Quantum Max Cut on a graph with 7 vertices and 14 edges

On 7 qubits, hᵢⱼ = (1 − SWAPᵢⱼ)/2 projects on a singlet. Bound the top eigenvalue λ of Σ hᵢⱼ over the 14 edges 1–2, 1–7, 2–3, 2–4, 2–6, 3–4, 3–6, 3–7, 4–5, 4–6, 4–7, 5–6, 5–7, 6–7.

Bounds are rounded outwards (lower ones down, upper ones up). Percentages come from the printed bounds, and the share of λ that the matching achieves is rounded down.

Any state's score bounds λ from below. A maximum cut, {1,3,5,6} | {2,4,7}, misses 2–4, 3–6, 4–7, 5–6, and scores 10/2 as a product state. Singlets on the matching 2–6, 3–7, 4–5 leave 1/4 on the other edges, and score 3 + 11/4 = 5.75.

From above, a star of d edges has Σh ≤ (d+1)/2, so the positive parts of 2⟨h⟩ − 1 form a fractional matching. Its dual, yᵢ + yⱼ ≥ 1 with y = 1/2 on every vertex, gives λ ≤ (14 + 3.5)/2 = 8.75.

Squares of Hermitian operators are nonnegative, and expand by h² = h and {hᵢⱼ, hᵢₖ} = (hᵢⱼ + hᵢₖ − hⱼₖ)/2. Images are under (4 6).
  (3 − 2(h₁₂ + h₁₇))² = 9 − 6(h₁₂ + h₁₇) − 2h₂₇, weight 64
  (8 − 3h₁₂ − 4(h₂₃ + h₂₄ + h₂₆))² = 64 − 21h₁₂ − 26(h₂₃ + h₂₄ + h₂₆) − 6(h₁₃ + h₁₄ + h₁₆) − 8(h₃₄ + h₃₆ + h₄₆), weight 14
  (2 − (h₂₃ + h₃₄ + h₃₆ + h₃₇))² = 4 − 1.5(h₂₃ + h₃₄ + h₃₆ + h₃₇) − 0.5(h₂₄ + h₂₆ + h₂₇ + h₄₆ + h₄₇ + h₆₇), weight 118
  (10 − 4(h₂₄ + h₄₇) − 5(h₃₄ + h₄₅) − 6h₄₆)² = 100 − 24(h₂₄ + h₄₇) − 27.5(h₃₄ + h₄₅) − 30h₄₆ − 10(h₂₃ + h₂₅ + h₃₇ + h₅₇) − 12(h₂₆ + h₆₇) − 8h₂₇ − 12.5h₃₅ − 15(h₃₆ + h₅₆), weight 7, 2 images
  (7 − 4(h₄₅ + h₅₆) − 3h₅₇)² = 49 − 26(h₄₅ + h₅₆) − 21h₅₇ − 8h₄₆ − 6(h₄₇ + h₆₇), weight 12
  (8 − 3(h₁₇ + h₄₇ + h₅₇ + h₆₇) − 4h₃₇)² = 64 − 19.5(h₁₇ + h₄₇ + h₅₇ + h₆₇) − 24h₃₇ − 6(h₁₃ + h₃₄ + h₃₅ + h₃₆) − 4.5(h₁₄ + h₁₅ + h₁₆ + h₄₅ + h₄₆ + h₅₆), weight 15
The weighted sum is ≥ 0, with constant 64×9 + 14×64 + 118×4 + 2×7×100 + 12×49 + 15×64 = 4892. Dropping non-edges, each coefficient of −h should reach 677:
  1–2: 64×6 + 14×21 = 678
  1–7: 64×6 + 15×19.5 = 676.5, short by 0.5
  2–3: 14×26 + 118×1.5 + 2×7×10 = 681
  2–4, 2–6: 14×26 + 118×0.5 + 7×24 + 7×12 = 675, short by 2 each
  3–4, 3–6: 14×8 + 118×1.5 + 7×27.5 + 7×15 + 15×6 = 676.5, short by 0.5 each
  3–7: 118×1.5 + 2×7×10 + 15×24 = 677
  4–5, 5–6: 7×27.5 + 7×15 + 12×26 + 15×4.5 = 677
  4–6: 14×8 + 118×0.5 + 2×7×30 + 12×8 + 15×4.5 = 754.5
  4–7, 6–7: 118×0.5 + 7×24 + 7×12 + 12×6 + 15×19.5 = 675.5, short by 1.5 each
  5–7: 2×7×10 + 12×21 + 15×19.5 = 684.5
Since h ≤ 1, λ ≤ (4892 + 8.5)/677 < 7.2386.

Diagonalization certifies 6.72376 ≤ λ ≤ 6.72377. Measured from the lower end, the stars are 30% off and these squares 7.7%. At level k of a hierarchy, a semidefinite program finds the best sum of squares of degree-k polynomials in Paulis or swaps:
  Pauli level 1 (16 moments): λ ≤ 8.6899, 29% off
  swap level 1 (81 moments): λ ≤ 6.8657, 2.1% off
  Pauli level 2 (81 moments): λ ≤ 6.8109, 1.3% off
  swap level 2 (141 moments, 0.8 s): λ ≤ 6.72377, <0.001% off

Uncertified ⟨h⟩ at swap level 1 (in brackets, the top eigenstate), for one edge of each symmetry class: 0.71 (0.65) on 1–2, 0.73 (0.71) on 1–7, 0.34 (0.34) on 2–3, 0.55 (0.62) on 2–4, 0.50 (0.38) on 3–4, 0.52 (0.51) on 3–7, 0.70 (0.65) on 4–5, 0.02 (0.00) on 4–6, 0.39 (0.48) on 4–7, 0.29 (0.27) on 5–7. The relaxation puts 7.753 on the 21 pairs within {1…7}, where a total spin ≥ 1/2 allows (7 − 1)(7 + 3)/8 = 7.5. That constraint alone gives 6.7581, closing 76% of the gap.

Total spin 7/2 scores 0. For each lower total spin S, the top eigenvalue, and its bound from swap level 1 with ⟨hS²⟩ = S(S+1)⟨h⟩ imposed:
  S = 5/2, irrep [6,1], dimension 7 − 1 = 6: 3.316; bound 3.317
  S = 3/2, irrep [5,2], dimension 21 − 7 = 14: 5.598; bound 5.606
  S = 1/2, irrep [4,3], dimension 35 − 21 = 14: 6.724; bound 6.737
Only S = 1/2 has a bound reaching λ.

By the printed squares alone, the matching achieves 5.75/7.2386 ≥ 79.4% of λ.